Exactly solvable pieces for the spin-1/2 Heisenberg model on the bilayer Lieb lattice, J = (1, 1, 1)

Spins 1/2 sit on the infinite bilayer Lieb lattice. Its 2D cell has six sites (A1, A2, B1 to B4), and B1(0,1) is B1 shifted by (0,1) cells. Each cell's eleven bonds form three symmetry classes:
class 1, J₁ = 1: A1–B1, A1–B1(0,1), A1–B3, A1–B3(−1,0), A2–B2, A2–B2(0,1), A2–B4, A2–B4(−1,0) (in a layer, making separate nets)
class 2, J₂ = 1: A1–A2 (rungs, making dimers)
class 3, J₃ = 1: B1–B2, B3–B4 (rungs, making dimers)
H = Σ J Sᵢ·Sⱼ counts each bond once, with ħ = 1. Bound the ground-state energy per site, e.

Decimal bounds are rounded outwards (lower ones down, upper ones up). Gaps and percentages come from the printed numbers.

Let cₖ be the mean of ⟨S·S⟩ over class k. The classes have 4/3, 1/6 and 1/3 bonds per site, so e = (4/3)c₁ + (1/6)c₂ + (1/3)c₃. An operator inequality on a small piece, averaged over its symmetry copies, constrains c₁, c₂ and c₃ in any state. Minimizing e under such constraints gives a lower bound. A piece's sites are numbered as listed, and a sum of spins shares its letter with its quantum number.

Single bonds allow −3/4 ≤ c₁, c₂, c₃ ≤ 1/4, so e ≥ −11/8, with the optimum c = (−3/4, −3/4, −3/4).

Stars.
(a) On the three-arm star {B1, A1, B2, A1(0,−1)}, K = S₂+S₃+S₄ and T = S₁+K give S₁·K = (1/2)T(T+1) − (1/2)K(K+1) − 3/8, with minimum −5/4 at (K, T) = (3/2, 1) (next −3/4 at (1/2, 0), then 1/4 at (1/2, 1)). Its bonds 1–2, 1–4 (class 1) and 1–3 (class 3) give 2c₁ + c₃ ≥ −5/4, which the last optimum's −9/4 violates.
(b) On the five-arm star {A1, A2, B1, B3, B1(0,1), B3(−1,0)}, K = S₂+…+S₆ and T = S₁+K give S₁·K = (1/2)T(T+1) − (1/2)K(K+1) − 3/8, with minimum −7/4 at (K, T) = (5/2, 2) (next −5/4 at (3/2, 1), then −3/4 at (1/2, 0)). Its bonds 1–3, 1–4, 1–5, 1–6 (class 1) and 1–2 (class 2) give 4c₁ + c₂ ≥ −7/4, which the last optimum's −15/4 violates.
By (a) and (b), e = (1/3)(2c₁ + c₃) + (1/6)(4c₁ + c₂) ≥ −5/12 − 7/24 = −17/24, now at c = (−1/4, −3/4, −3/4).

Complete multipartite pieces.
(c) On the square {A1, B2, A2, B1} (opposite corners first), K = S₁+S₂, L = S₃+S₄ and T = K+L give K·L = (1/2)T(T+1) − (1/2)L(L+1) − (1/2)K(K+1), with minimum −2 at (K, L, T) = (1, 1, 0) (next −1 at (1, 1, 1)). Its bonds 1–4, 2–3 (class 1), 1–3 (class 2) and 2–4 (class 3) give 2c₁ + c₂ + c₃ ≥ −2, which the last optimum's −2 just meets.
They gain nothing, as c = (−1/4, −3/4, −3/4) still satisfies the one inequality kept for these pieces.

Trial states give upper bounds.
Put A2, B1 and B3 down and A1, B2 and B4 up in every cell. Then 8 of 8, 1 of 1 and 2 of 2 bonds are antiparallel, so c = (−1/4, −1/4, −1/4) and e ≤ −11/24 < −0.4583.
On each antiparallel bond, with i up and j down, now apply exp(−2iθ SˣᵢSʸⱼ), and write s = sin θ, u = cos θ. These gates commute, and a partner of spin S shortens a site's mean spin by u^(2S). Summing 2S over a site's partners gives m = 5 (A1, A2) and 3 (B1, B2, B3, B4). With g = uᵐ⁻¹, a gated bond's ⟨S·S⟩ is multiplied by gᵢgⱼ + s(gᵢ + gⱼ):
  c₁ = −(1/4)u⁶ − (1/4)su² − (1/4)su⁴
  c₂ = −(1/4)u⁸ − (1/2)su⁴
  c₃ = −(1/4)u⁴ − (1/2)su²
At s = 0.27, c ≈ (−0.3198, −0.3007, −0.3400) and e ≤ −0.5898.
Or isolate the square {A1, B2, A2, B1} and the bond {B3, B4}, repeated in every cell. Rotation-averaged ground states make all other bonds vanish. On {A1, B2, A2, B1}, the levels are those of (c). So e ≤ (−2 − 3/4)/6 = −11/24 < −0.4583.

Each row keeps the pieces above it, except in the last column. Gaps run from the exact fractions above to the −0.5898 of the gated state, relative to its magnitude.
pieces added | inequalities kept for these pieces (the strongest for each left side) | e ≥ | gap | e ≥ from these and single bonds
single bonds | 6 | −1.3750 | 133% | −1.3750
stars | 7 | −0.7084 | 20% | −0.7084
complete multipartite pieces | 1 | −0.7084 | 20% | −1.2084
The last column also rests on:
  for complete multipartite pieces, e = c₁ + (1/6)c₃ + (1/6)(2c₁ + c₂ + c₃) ≥ −3/4 − 1/8 − 1/3 = −29/24
Of the inequalities kept in all rows together, five aren't printed above, as no bound in the table needs them.

So −0.7084 ≤ e ≤ −0.5898. The gated state leaves slack 0.2704 in (a) and 0.1701 in (b). Multiplied by 1/3 and 1/6, that is 76% and 24% of the gap of 0.1186. With e ≤ −0.5898, the inequalities above force −0.500 ≤ c₁ ≤ −0.161; c₃ ≤ 0.106.

Varying J₃ alone also uses:
  4c₁ ≥ −3/2, from equal weights on the four-arm star {A1, B1, B3, B1(0,1), B3(−1,0)}
The bound is then a broken line:
J₃ | optimal c | e ≥
0 to 1 | (−3/8, −1/4, −1/2) | −13/24 − (1/6)J₃
1 to 2 | (−1/4, −3/4, −3/4) | −11/24 − (1/4)J₃